The monomer–dimer gas on the Union Jack lattice with two types of bond

The infinite Union Jack lattice has sites A and B in each cell (r₁,r₂). With a bare letter meaning cell 0, the bonds of type 1 are the translates of A–B, A–B(−1,0), A–B(0,−1) and A–B(−1,−1); those of type 2 are the translates of A–A(1,0) and A–A(0,1). Dimers cover bonds, no two sharing a site, with activity z on type 1 and 2z on type 2, where z = 1/4. Bound the pressure p = lim (ln Z)/N per site.

Bounds are rounded outwards (lower ones down, upper ones up). Gaps and percentages come from the printed numbers.

By Heilmann–Lieb the matching polynomial's roots are real, with squares x ≤ 4×11 = 44, as a path continues along bonds of total weight at most 11. So p is the mean of g(x) = ½ ln(1 + (1/4)x), whose derivatives alternate in sign. By Godsil, ⟨xᵏ⟩ counts closed walks of length 2k on the tree of self-avoiding paths, each outward step weighted by its activity over z.

From A, the paths of 1, 2, … steps weigh 12, 92, 676, 4788, 33340, and the closed walks of 2, 4, … steps 12, 12² + 4×3 + 4×2×10 = 236, 12³ + 2×12×92 + 4×3² + 4×2×10² + 676 = 5448, then 136164 and 3567432.
From B, the paths of 1, 2, … steps weigh 4, 44, 340, 2516, 17788, and the closed walks of 2, 4, … steps 4, 4² + 4×11 = 60, 4³ + 2×4×44 + 4×11² + 340 = 1240, then 29220 and 738344.
With four rings of 3 bonds per cell, of total weight 8, the mean first departs from that on the tree of all non-reversing paths at k = 3: 3368 − 6×8/2 = 3344.

For k = 0, 1, …, the moments mₖ = ⟨xᵏ⟩ begin 1, 8, 148, 3344, 82692, 2152888, 57942208, 1595926368. The means of (44 − x)xᵏ begin 36, 204, 3168, 64444, 1485560, 36784864.

A Gauss, Radau or Lobatto rule replaces the spectrum by a few weighted nodes with the same moments up to order K, fixing none, one or both ends of x's range as nodes. The others are the roots of a polynomial that is orthogonal under the weight which vanishes at those ends. The rule integrates a Hermite interpolant of g, whose remainder has one sign, so rules with a node at 0 give lower bounds and the others upper bounds.
K = 1: Lobatto gives (9/11) g(0) + (2/11) g(44), so p ≥ 0.225.
   Gauss gives g(8), so p ≤ 0.550.
K = 2: Radau gives (21/37) g(0) + (16/37) g(37/2), so p ≥ 0.373.
   Radau gives (108/115) g(17/3) + (7/115) g(44) ≈ 0.414 + 0.076, so p ≤ 0.490.
K = 3: Lobatto gives (503/968) g(0) + 0.4614 g(264/17) + (101/5324) g(44) ≈ 0 + 0.3658 + 0.0236, so p ≥ 0.389.
   Gauss, from the roots of 7x² − 180x + 404, gives 0.7341 g((90 − 2√1318)/7) + 0.2659 g((90 + 2√1318)/7) ≈ 0.1773 + 0.2550, so p ≤ 0.433.
K = 4: Radau, from the roots of 303x² − 10414x + 66005, gives 0.4172 g(0) + 0.4059 g(8.383) + 0.1769 g(25.99) ≈ 0 + 0.229 + 0.178, so p ≥ 0.407.
   Radau, from the roots of 1509x² − 34869x + 64799, gives 0.69435 g(2.038) + 0.29933 g(21.07) + 0.0063217 g(44) ≈ 0.143 + 0.275 + 0.008, so p ≤ 0.426.
K = 5: Lobatto, from the roots of 194397x² − 6180978x + 34576559, gives 0.3942 g(0) + 0.39936 g(7.2448) + 0.20452 g(24.551) + 0.001945 g(44) ≈ 0 + 0.20639 + 0.20098 + 0.00242, so p ≥ 0.4097.
   Gauss, from the roots of 27537x³ − 1152474x² + 11296715x − 11891296, gives 0.5863 g(1.194) + 0.28417 g(13.148) + 0.12955 g(27.510) ≈ 0.0766 + 0.2068 + 0.1337, so p ≤ 0.4171.

Gaps are relative to the last row's midpoint, p ≈ 0.414, and K = 9 is skipped.
K | p ≥ | p ≤ | gap/p
6 | 0.4128 | 0.4161 | 0.80%
7 | 0.4132 | 0.4147 | 0.36%
8 | 0.41382 | 0.41445 | 0.15%
10 | 0.41401 | 0.41415 | 0.034%
These rules and 10 exact moments took 0.9 s. The Mayer series begins 1 − 37/16 + 209/24 − 20673/512 ≈ −32.98, with growing terms. Over a range of z, K = 8 gives:
z | p ≥ | p ≤
1/16 | 0.171063 | 0.171066
1/8 | 0.274901 | 0.274952
1/4 | 0.41382 | 0.41445
1/2 | 0.5861 | 0.5902
1 | 0.786 | 0.803
5/2 | 1.080 | 1.139

The covered share of the sites is ρ = ⟨zx/(1 + zx)⟩. Its derivatives in x alternate too, and the rules without the top node are Padé approximants. These are the first few.
ρ ≤ 8z/(1 + 8z) ≤ 0.6667
ρ ≥ 16z/(2 + 37z) ≥ 0.3555
ρ ≤ (56z + 404z²)/(7 + 180z + 404z²) ≤ 0.5081
ρ ≥ (2424z + 38468z²)/(303 + 10414z + 66005z²) ≥ 0.4280
ρ ≤ (220296z + 5144316z² + 11891296z³)/(27537 + 1152474z + 11296715z² + 11891296z³) ≤ 0.4658
K = 10 gives 0.45201 ≤ ρ ≤ 0.45297. The Bethe approximation, which ignores rings, gives p ≈ 0.41501, and that lies 0.21% of p above the upper bound.